Quantum Max Cut on a graph with 9 vertices and 11 edges

On 9 qubits, hᵢⱼ = (1 − SWAPᵢⱼ)/2 projects on a singlet. Bound the top eigenvalue λ of Σ hᵢⱼ over the 11 edges 1–2, 2–3, 3–4, 3–5, 4–5, 4–8, 5–6, 6–7, 6–9, 7–8, 8–9.

Bounds are rounded outwards (lower ones down, upper ones up). Percentages come from the printed bounds, and the share of λ that the matching achieves is rounded down.

Any state's score bounds λ from below. A maximum cut, {1,3,6,8} | {2,4,5,7,9}, misses 4–5, and scores 10/2 as a product state. Singlets on the matching 2–3, 4–5, 6–9, 7–8 leave 1/4 on the other edges, and score 4 + 7/4 = 5.75.

From above, a star of d edges has Σh ≤ (d+1)/2, so the positive parts of 2⟨h⟩ − 1 form a fractional matching. Its dual, yᵢ + yⱼ ≥ 1 with y = 1 on {2,6,8} and 1/2 on {3,4,5} (0 elsewhere), gives λ ≤ (11 + 4.5)/2 = 7.75.

Squares of Hermitian operators are nonnegative, and expand by h² = h and {hᵢⱼ, hᵢₖ} = (hᵢⱼ + hᵢₖ − hⱼₖ)/2. Images are under the 4 symmetries generated by (7 9) and (4 5)(6 8).
  (3 − 2(h₁₂ + h₂₃))² = 9 − 6(h₁₂ + h₂₃) − 2h₁₃, weight 1
  (2 − (h₄₈ + h₇₈ + h₈₉))² = 4 − 2(h₄₈ + h₇₈ + h₈₉) − 0.5(h₄₇ + h₄₉ + h₇₉), weight 3, 2 images
  (3 − 2(h₃₄ + h₃₅ + h₄₅))² = 9 − 6(h₃₄ + h₃₅ + h₄₅), weight 1
The weighted sum is ≥ 0, with constant 9 + 2×3×4 + 9 = 42. Dropping non-edges, each coefficient of −h should reach 6:
  1–2: 6
  2–3: 6
  3–4, 3–5: 6
  4–5: 6
  4–8, 5–6: 3×2 = 6
  6–7, 6–9, 7–8, 8–9: 3×2 = 6
So λ ≤ 42/6 = 7.

Diagonalization certifies 6.74526 ≤ λ ≤ 6.74527. Measured from the lower end, the stars are 15% off and these squares 3.8%. At level k of a hierarchy, a semidefinite program finds the best sum of squares of degree-k polynomials in Paulis or swaps:
  Pauli level 1 (19 moments): λ ≤ 9.5387, 41% off
  swap level 1 (159 moments): λ ≤ 6.8333, 1.3% off
  Pauli level 2 (159 moments, 0.1 s): λ ≤ 6.7742, 0.43% off
  swap level 1 plus products of two edges (301 moments, 0.2 s): λ ≤ 6.74528, <0.001% off

Uncertified ⟨h⟩ at swap level 1 (in brackets, the top eigenstate), for one edge of each symmetry class: 0.89 (0.93) on 1–2, 0.57 (0.49) on 2–3, 0.60 (0.68) on 3–4, 0.27 (0.05) on 4–5, 0.63 (0.64) on 4–8, 0.66 (0.66) on 6–7. The relaxation puts 4.059 on the 10 pairs within {1…5}, where a total spin ≥ 1/2 allows (5 − 1)(5 + 3)/8 = 4. That constraint alone gives 6.8281, closing 6% of the gap.

Total spin 9/2 scores 0. For each lower total spin S, the top eigenvalue, and its bound from swap level 1 with ⟨hS²⟩ = S(S+1)⟨h⟩ imposed:
  S = 7/2, irrep [8,1], dimension 9 − 1 = 8: 2.475; bound 2.549
  S = 5/2, irrep [7,2], dimension 36 − 9 = 27: 4.617; bound 4.772
  S = 3/2, irrep [6,3], dimension 84 − 36 = 48: 6.083; bound 6.240
  S = 1/2, irrep [5,4], dimension 126 − 84 = 42: 6.745; bound 6.825
Only S = 1/2 has a bound reaching λ.

By the printed squares alone, the matching achieves 5.75/7 ≥ 82.1% of λ.